Josephson array at offset charge 1/2 on the zigzag chain: moment bootstrap

On the infinite zigzag chain (short bonds join i to i + 1, and long bonds i to i + 2), each site has a phase θ and an integer charge n = −i∂/∂θ. A site has 2 short bonds and 2 long bonds. With ν = n − 1/2 and θ_ij = θ_i − θ_j,
H = ½ Σ ν_i² + (1/6) Σ_⟨ij⟩ ν_i ν_j − 0.1 Σ_short cos θ_ij − 0.05 Σ_long cos θ_ij.
Bound the ground-state energy per site, e.

Bounds and proved ranges are rounded outwards (lower ends down, upper ends up). Gaps come from the rounded bounds.

A first lower bound is an uncertainty relation. Let C + iS = 0.1 Σ_short exp i(θ − θ_j) + 0.05 Σ_long exp i(θ − θ_j) around a site, so that C² + S² ≤ 0.09. For A = ν − i(7/4)S, A†A ≥ 0 reads ν² ≥ (7/4)C − (49/16)S². Using 2ν_i ν_j ≥ −ν_i² − ν_j², a site's energy is at least (1/6)ν² − ½C ≥ (49/96)C² − (5/24)C − 0.0459375, so e ≥ −0.068. Using instead ν² ≥ 1/4 and C ≤ 0.3 gives −13/120.

Trial states give the upper bounds 0.0816 from a mean-field product with ⟨n⟩ = 0.50 and |⟨exp iθ⟩| = 0.58; 0.0635 from a product of clusters of 4 sites; 0.0613, 0.0558, 0.0542 and 0.0540 from matrix-product states of bond dimension 2, 4, 8 and 12.

The bootstrap works with the moments of a large periodic lattice's ground state, which stays a ground state when averaged over the space group, complex conjugation, the global phase and (θ, ν) → (−θ, −ν). Let 1 be a neighbour of site 0 across a short bond and 2 be a neighbour across a long bond, and average over the choices. Products are Weyl-ordered. Then
e = ½⟨ν²⟩ + (1/6)⟨ν₀ν₁⟩ + (1/6)⟨ν₀ν₂⟩ − 0.1⟨cos(θ₀ − θ₁)⟩ − 0.05⟨cos(θ₀ − θ₂)⟩.
Minimizing this under constraints that the ground state obeys gives a lower bound. For any operators O, the matrix ⟨O†O′⟩ is positive (positivity), and ⟨[H, O]⟩ = 0 (stationarity). As no O can lower the energy, the matrix G(O, O′) = ½⟨O†[H, O′] + O′†[H, O]⟩ is positive too (stability). For example,
G(ν, ν) = 0.1⟨cos(θ₀ − θ₁)⟩ + 0.05⟨cos(θ₀ − θ₂)⟩
G(exp(iθ), exp(iθ)) = 1/2

The first rung is positivity for the operators 1, ν₀, and ν_j and exp ±iθ_0j for the 4 neighbours j of site 0. Later rungs add stationarity and stability, which grow with the moments in use, and these groups of operators (not counting any that the first rung has):
phases (29 operators): exp iθ within seven steps
far (42 operators): ν and exp iθ_ij on bonds with an end within two steps
two-step (20 operators): exp iθ_ik for two-step paths ijk that contain site 0
doubles (44 operators): exp 2iθ_ij on bonds at site 0, and exp ±i(θ_ji + θ_jk) for paths ijk that contain site 0
kicks (26 operators): exp iθ_i times 1, ν_i, ν_j or exp iθ_ij on the same bonds
currents (16 operators): ν_i exp ±iθ_ij there
integers: ⟨O†N(N − 1)O′⟩ is positive for phase factors O, as N = n₀ or n₀ + n_j is a whole number
Each dual certificate is checked in interval arithmetic. Its residual is controlled by a priori bounds from ⟨ν²⟩ ≤ 2.2, which holds because e is at most the energy of n = 0.

Each row keeps the earlier constraints. Where there was a choice, the first column shows the gap that each candidate would leave, and the best was taken. Gaps to 0.0540 are relative to the best trial state's gain over the state n = 0, which is 5/24 − 0.0540 ≈ 0.1543.
gap if added | added | moments | largest matrix | e ≥ | gap | seconds (other candidates excluded)
– | first rung | 15 | 14 | −0.0252 | 51% | 0.01
phases 51%, far 50%, two-step 48%, doubles 44%, kicks 43%, currents 43%, integers 27%, stationarity 51%, stability 51% | integers | 89 | 14 | 0.0119 | 27% | 0.02
phases 27%, far 25%, two-step 25%, doubles 20%, kicks 17%, currents 16%, stationarity 27%, stability 27% | currents | 98 | 30 | 0.0293 | 16% | 0.04
phases 16%, far 12%, two-step 13%, doubles 14%, kicks 15%, stationarity 16%, stability 16% | far | 237 | 72 | 0.0362 | 12% | 0.1
phases 12%, two-step 11%, doubles 9.9%, kicks 11%, stationarity 11%, stability 12% | doubles | 496 | 116 | 0.0388 | 9.9% | 0.4
phases 9.9%, two-step 9.7%, kicks 9.9%, stationarity 9.7%, stability 9.9% | two-step | 675 | 130 | 0.0391 | 9.7% | 0.8
phases 9.7%, kicks 9.7%, stationarity 9.4%, stability 9.7% | stationarity | 675 | 130 | 0.0395 | 9.4% | 0.6
phases 9.4%, kicks 9.4%, stability 9.4% | phases | 695 | 130 | 0.0395 | 9.4% | 1
kicks 9.4%, stability 9.4% | kicks | 730 | 130 | 0.0395 | 9.4% | 1
– | stability | 1987 | 130 | 0.0395 | 9.4% | 10
The last rung has 129 stationarity equations. Its gap is 41% without integers, 13% without currents, 11% without far, 11% without doubles, 9.7% without two-step, 9.7% without stationarity and still 9.4% without any one of stability, phases or kicks.

Some optimal moments of the first and last rungs follow. They are uncertified, and quantities at an optimum use their unrounded values. Extremizing a moment on the last rung, with the energy held below the best trial state's, proves a range for it. A dash marks a first-rung moment that isn't in e, or a range that wasn't calculated.
moment | first rung | last rung | proved range
⟨ν²⟩ | 0.056 | 0.262 | 0.249 to 0.320
⟨cos(θ₀ − θ₁)⟩ | 0.33 | 0.42 | 0.17 to 0.49
⟨cos(θ₀ − θ₂)⟩ | 0.31 | 0.36 | 0.05 to 0.48
⟨ν₀ν₁⟩ | −0.017 | −0.078 | –
⟨cos(2θ₀ − 2θ₁)⟩ | – | 0.007 | –
In all, 0.0395 ≤ e ≤ 0.0540.

With integers, currents, far, doubles and two-step added, at other Josephson couplings:
factor | e ≥ | trial state's e | ⟨ν²⟩
1/4 | 0.0749 | 0.0823 | 0.249 to 0.274
1/2 | 0.065 | 0.078 | 0.249 to 0.296
2 | −0.027 | −0.010 | 0.25 to 0.41
4 | −0.191 | −0.175 | 0.30 to 0.57